Casimir bounds for Cr₁₆ as a 2×8 grid

All 16 sites are Cr³⁺ (s = 3/2). H = Σ J Sᵢ·Sⱼ over 22 bonds (model values, cm⁻¹):
J = 10 on the path 2–3–…–7, the path 10–11–…–15, 1–9, 2–10, 3–11, 4–12, 5–13, 6–14, 7–15, 8–16
J = 8 on 1–2, 7–8, 9–10, 15–16
Bound E₀, the lowest of its 4.3×10⁹ energies, by splitting H into solvable pieces.

Bounds are rounded outwards (lower ones down, upper ones up). Gaps, the slack and its shares come from the printed numbers.

If H is a sum of pieces, E₀ is at least the sum of their lowest eigenvalues. S(A) sums the spins on the sites A, so S(A)² = Σ s(s+1) + 2Σ Sᵢ·Sⱼ. Two such spins of sizes a and b, coupled to c (written a ⊗ b → c), have S(A)·S(B) = [c(c+1) − a(a+1) − b(b+1)]/2. Images are under the 4 symmetries generated by (1 8)(2 7)(3 6)(4 5)(9 16)(10 15)(11 14)(12 13) and (1 9)(2 10)(3 11)(4 12)(5 13)(6 14)(7 15)(8 16).

Minimizing each bond, E₀ ≥ −4×8×(3/2)×(3/2 + 1) − 18×10×(3/2)×(3/2 + 1) = −795. That would need S₂·S(1,3,10) = −3×3.75 = −11.25, below its minimum −8.25.

A star is a site with some of its neighbours. A linear program shares the couplings among stars:
  3 S₂·S(1,3,10) ≥ −3×(3/2)×(9/2 + 1) = −24.75; likewise S₇·S(6,8,15), S₁₀·S(2,9,11) and S₁₅·S(7,14,16)
  5 S₃·S(2,4,11) ≥ −5×(3/2)×(9/2 + 1) = −41.25; likewise S₆·S(5,7,14), S₁₁·S(3,10,12) and S₁₄·S(6,13,15)
  5 S₄·S(3,5,12) ≥ −5×(3/2)×(9/2 + 1) = −41.25; likewise S₅·S(4,6,13), S₁₂·S(4,11,13) and S₁₃·S(5,12,14)
  5 S₁·S(2,9) ≥ −5×(3/2)×(3 + 1) = −30; likewise S₈·S(7,16), S₉·S(1,10) and S₁₆·S(8,15)
  2 S₂·S(3,10) ≥ −2×(3/2)×(3 + 1) = −12; likewise S₇·S(6,15), S₁₀·S(2,11) and S₁₅·S(7,14)
Pairs in several pieces get their full J: 5 + 3 = 8 on 1–2; 2×5 = 10 on 1–9, 3–4, 3–11, 4–5, 4–12; 5 + 3 + 2 = 10 on 2–3; 2×3 + 2×2 = 10 on 2–10 (and pairs equivalent by symmetry). So E₀ ≥ −4×24.75 − 4×41.25 − 4×41.25 − 4×30 − 4×12 = −597. Bicliques such as S(1,10)·S(2,9) gain nothing.

Any state's mean energy bounds E₀ from above. A collinear state with 2, 4, 6, 8, 9, 11, 13, 15 down satisfies every bond and gives −18×22.5 − 4×18 = −477. In a coupled state Sᵢ acts as gᵢS(A) (projection theorem), with g = 1 at first. Joining A to B adds the energy K times the product S(A)·S(B), where K = Σ J gᵢgⱼ over the bonds between them:
  Align S(2,9) to 3: g = 1/2.
  Align S(3,12) to 3: g = 1/2.
  Align S(8,15) to 3: g = 1/2.
  S(8,15) with S₁₆, 3 ⊗ 3/2 → 3/2: product (3.75 − 12 − 3.75)/2 = −6, K = 10×(1/2) + 8×(1/2) = 9, energy −54; g scales by (12 − 6)/3.75 = 8/5 and −3/5.
  S₆ with S(8,15,16), 3/2 ⊗ 3/2 → 3: product (12 − 3.75 − 3.75)/2 = 2.25, K = 0, energy 0; g scales by 1/2 and 1/2.
  S(6,8,15,16) with S₇, 3 ⊗ 3/2 → 3/2: product (3.75 − 12 − 3.75)/2 = −6, K = 10×(1/2) + 8×(2/5) + 10×(2/5) = 12.2, energy −73.2; g scales by (12 − 6)/3.75 = 8/5 and −3/5.
  S(6,7,8,15,16) with S₁₃, 3/2 ⊗ 3/2 → 3: product (12 − 3.75 − 3.75)/2 = 2.25, K = 0, energy 0; g scales by 1/2 and 1/2.
  S(6,7,8,13,15,16) with S₁₄, 3 ⊗ 3/2 → 3/2: product (3.75 − 12 − 3.75)/2 = −6, K = 10×(2/5) + 10×(1/2) + 10×(8/25) = 12.2, energy −73.2; g scales by (12 − 6)/3.75 = 8/5 and −3/5.
  S₄ with S(6,7,8,13,14,15,16), 3/2 ⊗ 3/2 → 3: product (12 − 3.75 − 3.75)/2 = 2.25, K = 0, energy 0; g scales by 1/2 and 1/2.
  S(4,6,7,8,13,14,15,16) with S₅, 3 ⊗ 3/2 → 3/2: product (3.75 − 12 − 3.75)/2 = −6, K = 10×(1/2) + 10×(8/25) + 10×(2/5) = 12.2, energy −73.2; g scales by (12 − 6)/3.75 = 8/5 and −3/5.
  S₁ with S(2,9), 3/2 ⊗ 3 → 3/2: product (3.75 − 3.75 − 12)/2 = −6, K = 8×(1/2) + 10×(1/2) = 9, energy −54; g scales by (3.75 − 6)/3.75 = −3/5 and 8/5.
  S(3,12) with S(4…8,13,14,15,16), 3 ⊗ 3/2 → 3/2: product (3.75 − 12 − 3.75)/2 = −6, K = 2×10×(1/2)×(4/5) + 10×(1/2)×(16/25) = 11.2, energy −67.2; g scales by (12 − 6)/3.75 = 8/5 and −3/5.
  S(1,2,9) with S₁₁, 3/2 ⊗ 3/2 → 3: product (12 − 3.75 − 3.75)/2 = 2.25, K = 0, energy 0; g scales by 1/2 and 1/2.
  S(3…8,12…16) with S₁₀, 3/2 ⊗ 3/2 → 3: product (12 − 3.75 − 3.75)/2 = 2.25, K = 0, energy 0; g scales by 1/2 and 1/2.
  S(1,2,9,11) with S(3…8,10,12…16), 3 ⊗ 3 → 0: product (0 − 12 − 12)/2 = −12, K = 10×(2/5)×(2/5) + 3×10×(2/5)×(1/2) + 8×(2/5)×(1/2) + 10×(1/2)×(1/2) = 11.7, energy −140.4.
So E₀ ≤ −2×54 − 3×73.2 − 67.2 − 140.4 = −535.2, with S = 0.

method | certified E₀ | relative gap to −568.59
22 bonds | ≥ −795.00 | 40%
+ 52 stars | ≥ −597.00 | 5.0%
+ 7 bicliques | ≥ −597.00 | 5.0%
+ mixtures of S(A)², S(B)², S(A)·S(B) on pairs, ≤ 6 connected sites, stars or bicliques (0.2 s) | ≥ −597.00 | 5.0%
SDP, ⟨O†O⟩ ≥ 0 for O linear in the spins (36 moments, <0.1 s) | ≥ −795.01 | 40%
SDP, O quadratic (1920 moments, 4 s) | ≥ −570.99 | 0.42%
collinear | ≤ −477.00 | 16%
coupled | ≤ −535.20 | 5.9%
matrix-product state (80 multiplets kept, S = 0, 1 s) | ≤ −568.59 | 0

Uncertified ⟨Sᵢ·Sⱼ⟩, averaged over images, in the matrix-product state (coupled state in brackets): −2.63 (−2.70) on 1–2, −3.14 (−3.00) on 1–9, −2.60 (−2.46) on 2–3, −2.72 (−2.40) on 2–10, −2.59 (−2.43) on 3–4, −2.69 (−2.40) on 3–11, −2.59 (−2.46) on 4–5, −2.69 (−2.40) on 4–12. The last split's slack, −568.59 + 597 = 28.41, divides among its pieces by how far their means in that state (from unrounded correlations) exceed their minima:
piece | mean | minimum | share with images
5 S₄·S(3,5,12) | −39.34 | −41.25 | 27%
5 S₃·S(2,4,11) | −39.41 | −41.25 | 26%
2 S₂·S(3,10) | −10.66 | −12 | 19%
5 S₁·S(2,9) | −28.86 | −30 | 16%
3 S₂·S(1,3,10) | −23.88 | −24.75 | 12%